How low can the lattice energy of rigid-ion MgTiF₆ be, over all crystal structures?

Ions are modelled as classical hard spheres with central point charges: Mg²⁺ of radius 0.7 Å, Ti⁴⁺ of radius 0.6 Å and F⁻ of radius 1.35 Å. Two ions that don't overlap have the energy Z_i Z_j/r, with r in Å, so the unit is e²/(4πε₀ Å), about 14.4 eV. The radii only define a model, which needn't reproduce a real compound. Bound E₀, the infimum of the Ewald energy per formula unit over all periodic arrangements with the composition MgTiF₆, at any density and with any cell.

Bounds are rounded outwards (lower ones down, upper ones up), and the separate crystals' energies up. Gaps come from the printed bounds, as does the final percentage saved, which is rounded up.

Onsager spreads each charge over its ion's surface. By Newton's theorem no pair energy changes, and the total with the self-energies Z²/(2R) is a nonnegative field energy. So E₀ ≥ −(4/0.7 + 16/0.6 + 6/1.35)/2 ≈ −(5.7143 + 26.6667 + 4.4444)/2 ≥ −18.42. Shells of like sign may overlap, since that only lowers their repulsion. So the cations' shells can grow by δ if the anions' shrink by δ. The best δ solves 4/(0.7 + δ)² + 16/(0.6 + δ)² = 6/(1.35 − δ)², and δ = 0.65 gives E₀ ≥ −(4/1.35 + 16/1.25 + 6/0.7)/2 ≈ −(2.963 + 12.8 + 8.5714)/2 ≥ −12.17.

The contact distances are Mg–Mg 1.4, Mg–Ti 1.3, Mg–F 2.05, Ti–Ti 1.2, Ti–F 1.95, F–F 2.7, and the radius ratios are 0.52 and 0.44. Each structure type (or its antitype) below has its free parameters tuned within a range and is shrunk until ions touch. Only the nearest shells are listed.
type | F around Mg | F around Ti | touching, to 0.5% | volume (Å³) | E, at most
NaSbF₆ | 6 at 2.06, 24 at 4.46 | 6 at 1.95, 24 at 4.51 | Ti–F | 129 | −9.499
The first is Fm-3m with a = 8.025, Mg at (1/2, 1/2, 1/2), Ti at (0, 0, 0), F at (0.243, 0, 0). Separate crystals, MgF₂ (rutile type, −2.33759) + TiF₄ (SnF₄ type, −7.11648), give −9.454.
The NaSbF₆ type lies 2.671 above the better smearing bound. No shells overlap in it, so all of that is field energy.

More generally, replace each pair energy by a smooth h_ij(r) that is no larger beyond contact. If the matrix of Fourier transforms ĥ_ij(k) is positive semidefinite, the sum of h over all pairs and self-pairs is a sum of squares over k, so E₀ ≥ −[h_MgMg(0) + h_TiTi(0) + 6h_FF(0)]/2. A semidefinite program takes h_ij as a Gaussian-smoothed pair energy plus a polynomial in r² times a Gaussian, and interval arithmetic verifies it. Its dual is the relaxed optimum, a set of neighbour shells (uncertified, and counted only above 0.02 neighbours) that no crystal need have. Gaps are relative to the best lattice energy found.
method | F touching Mg | F touching Ti | h_MgMg(0), h_TiTi(0), h_FF(0) | lower bound | gap | seconds (per Gaussian width)
ionic radii | – | – | 5.714, 26.667, 0.741 | −18.42 | 94% | –
shifted radii | – | – | 2.963, 12.800, 1.429 | −12.17 | 28% | –
degree 3 | 4.64 | 8.89 | 2.202, 9.311, 1.455 | −10.122 | 6.6% | 0.2
degree 7 | 4.16 | 8.46 | 2.1908, 9.2737, 1.4004 | −9.934 | 4.6% | 0.7
degree 15 | 4.16 | 8.38 | 2.192, 9.279, 1.394 | −9.918 | 4.4% | 1.6
degree 23 | 4.16 | 8.37 | 2.1926, 9.2798, 1.3935 | −9.917 | 4.4% | 3.3
So −9.917 ≤ E₀ ≤ −9.499.

nearest shells | relaxed optimum | NaSbF₆ type
Mg around Mg | 6.33 at 5.01, 5.9 at 7.02 | 12 at 5.67, 6 at 8.02
Ti around Mg | 3.87 at 3.94, 0.72 at 4.91 | 6 at 4.01, 8 at 6.95
F around Mg | 4.16 at 2.05, 15.4 at 4.05 | 6 at 2.06, 24 at 4.46
Ti around Ti | 6.16 at 3.85, 7.58 at 4.80 | 12 at 5.67, 6 at 8.02
F around Ti | 8.37 at 1.95, 32.5 at 3.95 | 6 at 1.95, 24 at 4.51
F around F | 11.9 at 2.70, 14.5 at 4.10 | 4 at 2.76, 4 at 2.92
Without the hard cores between like charges, the bound falls to −10.96, and the optimum has F–F pairs at 1.86.

So forming MgTiF₆ from the separate crystals above can save at most 4.9% of their lattice energy.